Cutting a C₁₈H₁₄ cation with three hexagons into fragments: lower bounds in the Hubbard model

The neutral parent is C₁₈H₁₄, with the SMILES C=CC(=C)c1cccc2ccc3ccccc3c12. Its 18 carbons, numbered in that order, have one π orbital each, and the 20 bonds are 1–2–3–4, 5–6–…–18, 3–5, 5–18, 9–18 and 12–17. The Hamiltonian is H = −t Σ hᵢⱼ + U Σ nᵢ↑nᵢ↓, where hᵢⱼ = Σσ (c†ᵢσ cⱼσ + h.c.) hops along a bond. Here t = 1 and U = 3, so energies are in units of t.

We bound E₀, the lowest energy of this finite lattice model with 17 π electrons, using interacting pieces of at most six atoms.

Bounds are rounded outwards (lower ones down, upper ones up), unless marked “about”. Gaps and percentages come from the printed numbers.

From above, the best determinant found gives −12.420 and a matrix-product state of bond dimension 200 gives E₀ ≤ −14.503, with a hopping energy of −21.2. For a lower bound, put xᵢ = nᵢ − 1 and qᵢ = xᵢ²/2. Since Σxᵢ = −1, the on-site terms equal 3Σqᵢ − 1.5, and any multiple μ(Σxᵢ + 1) can be subtracted. If H is cut into pieces, E₀ is at least the sum of their lowest eigenvalues, each taken over all electron numbers N and spins S (Anderson's bound).

Start with the bonds. Each term is shared equally among those of the 20 pieces that contain it. Here μ = −1.8, which leaves a constant of 0.3. Like pieces share a row.

piece | how many | N, S | energy ≥
−h₁₂ + 3q₁ + 1.5q₂ + 1.8x₁ + 0.9x₂ | 1 | 2, 0 | −1.232
−h₂₃ + 1.5q₂ + q₃ + 0.9x₂ + 0.6x₃ | 7 | 2, 0 | −1.482
−h₃₄ + q₃ + 3q₄ + 0.6x₃ + 1.8x₄ | 1 | 2, 0 | −1.363
−h₃₅ + q₃ + q₅ + 0.6(x₃ + x₅) | 5 | 2, 0 | −1.562
−h₆₇ + 1.5(q₆ + q₇) + 0.9(x₆ + x₇) | 6 | 2, 0 | −1.387

So E₀ ≥ 0.3 − 1.232 − 7×1.482 − 1.363 − 5×1.562 − 6×1.387 = −28.801. The pieces' ground states disagree: ⟨q₂⟩ is 0.144 in {1, 2} but 0.179 in {2, 3} (the trial state has 0.134). Moving a little of a term to the piece where it contributes the higher energy raises the sum.

The next table tunes the shares, then adds a free-electron piece that spans the whole graph (its minimum is −Σ|one-electron levels|), and then lets overlapping pieces trade terms Sᵢ·Sⱼ, xᵢxⱼ and longer hops that cancel in the sum. Each entry has its own tuned μ. A piece that lies inside a larger one is dropped. A linking piece is a bond that those rings miss, with its neighbours if that makes at most six.

pieces | how many | atoms in each | equal | tuned | free piece | trades | gap/hopping energy | seconds
bonds | 20 | 2 | −28.79 | −28.55 | −20.94 | −20.94 | 30% | 1.4
stars (an atom and its neighbours) | 16 | 3–4 | −18.33 | −17.07 | −17.07 | −16.88 | 11% | 2.6
connected triples | 28 | 3 | −20.31 | −19.25 | −18.21 | −17.90 | 16% | 6.7
hexagons with linking pieces | 5 | 5–6 | −17.33 | −16.83 | −16.42 | −16.11 | 7.6% | 9.5
connected sets of four | 46 | 4 | −20.36 | −16.71 | −16.71 | −16.23 | 8.1% | 31
bonds with all their neighbours | 18 | 4–6 | −18.21 | −16.43 | −16.43 | −15.76 | 5.9% | 46

For the bonds with all their neighbours, the three steps remove 48%, 0% and 18% of the equal shares' gap. Without the free piece, the tuned bonds do worse than simply dropping U, which gives about −23.83.

Here is a whole certificate on the hexagons with linking pieces, with the shares from the column “free piece” rounded. Here μ = −0.9, which leaves a constant of −0.6. A piece's slack is its mean in the trial state less its bound.

piece | copies | N, S | energy ≥ | slack
−h₁₂ − 0.9h₂₃ − 0.7h₃₄ − 0.4h₃₅ + 3q₁ + 2.9q₂ + 2.1q₃ + 2.2q₄ + 0.5q₅ + 0.9(x₁ + x₂) + 0.6(x₃ + x₄) | 1 | 5, 1/2 | −2.231 | 0.106
−0.1h₂₃ − 0.3(h₃₄ + h₅₆ + h₅,₁₈) − 0.5h₃₅ + 0.1q₂ + 0.9q₃ + 0.8q₄ + 1.5q₅ + 0.3q₆ + 0.4q₁₈ + 0.3(x₃ + x₄ + x₅) + 0.1(x₆ + x₁₈) | 1 | 5, 1/2 | −1.095 | 0.179
−0.6h₅₆ − 0.3(h₅,₁₈ + h₉,₁₈) − (h₆₇ + h₇₈) − 0.7h₈₉ + q₅ + 2.7q₆ + 3(q₇ + q₈) + 1.6q₉ + 1.3q₁₈ + 0.5x₅ + 0.8x₆ + 0.9(x₇ + x₈) + 0.4x₉ + 0.3x₁₈ | 1 | 5, 1/2 | −2.828 | 0.335
−0.7(h₉,₁₀ + h₁₁,₁₂) − 0.3(h₉,₁₈ + h₁₂,₁₇ + h₁₇,₁₈) − 0.9h₁₀,₁₁ + 1.4(q₉ + q₁₂) + 3(q₁₀ + q₁₁) + 1.2q₁₇ + 1.3q₁₈ + 0.5(x₉ + x₁₈) + 0.9(x₁₀ + x₁₁) + 0.4(x₁₂ + x₁₇) | 1 | 5, 1/2 | −2.212 | 0.497
−0.7h₁₂,₁₃ − 0.3h₁₂,₁₇ − (h₁₃,₁₄ + h₁₄,₁₅ + h₁₅,₁₆) − 0.6h₁₆,₁₇ + 1.6q₁₂ + 3(q₁₃ + q₁₄ + q₁₅ + q₁₆) + 1.8q₁₇ + 0.5(x₁₂ + x₁₇) + 0.9(x₁₃ + x₁₄ + x₁₅ + x₁₆) | 1 | 5, 1/2 | −3.248 | 0.295
−0.1(h₃₅ + h₅₆ + h₁₀,₁₁) − 0.4(h₅,₁₈ + h₉,₁₈ + h₁₂,₁₇ + h₁₆,₁₇) − 0.3(h₈₉ + h₉,₁₀ + h₁₁,₁₂ + h₁₂,₁₃) − 0.7h₁₇,₁₈ + 0.1x₅ | 1 | free | −4.338 | 0.635

So E₀ ≥ −0.6 − 2.231 − 1.095 − 2.828 − 2.212 − 3.248 − 4.338 = −16.552. The slacks add up to 2.047, which is this certificate's gap up to rounding, and 31% of that lies in the free piece. The best entry in the table of all the cuts gives −15.76 ≤ E₀ ≤ −14.503.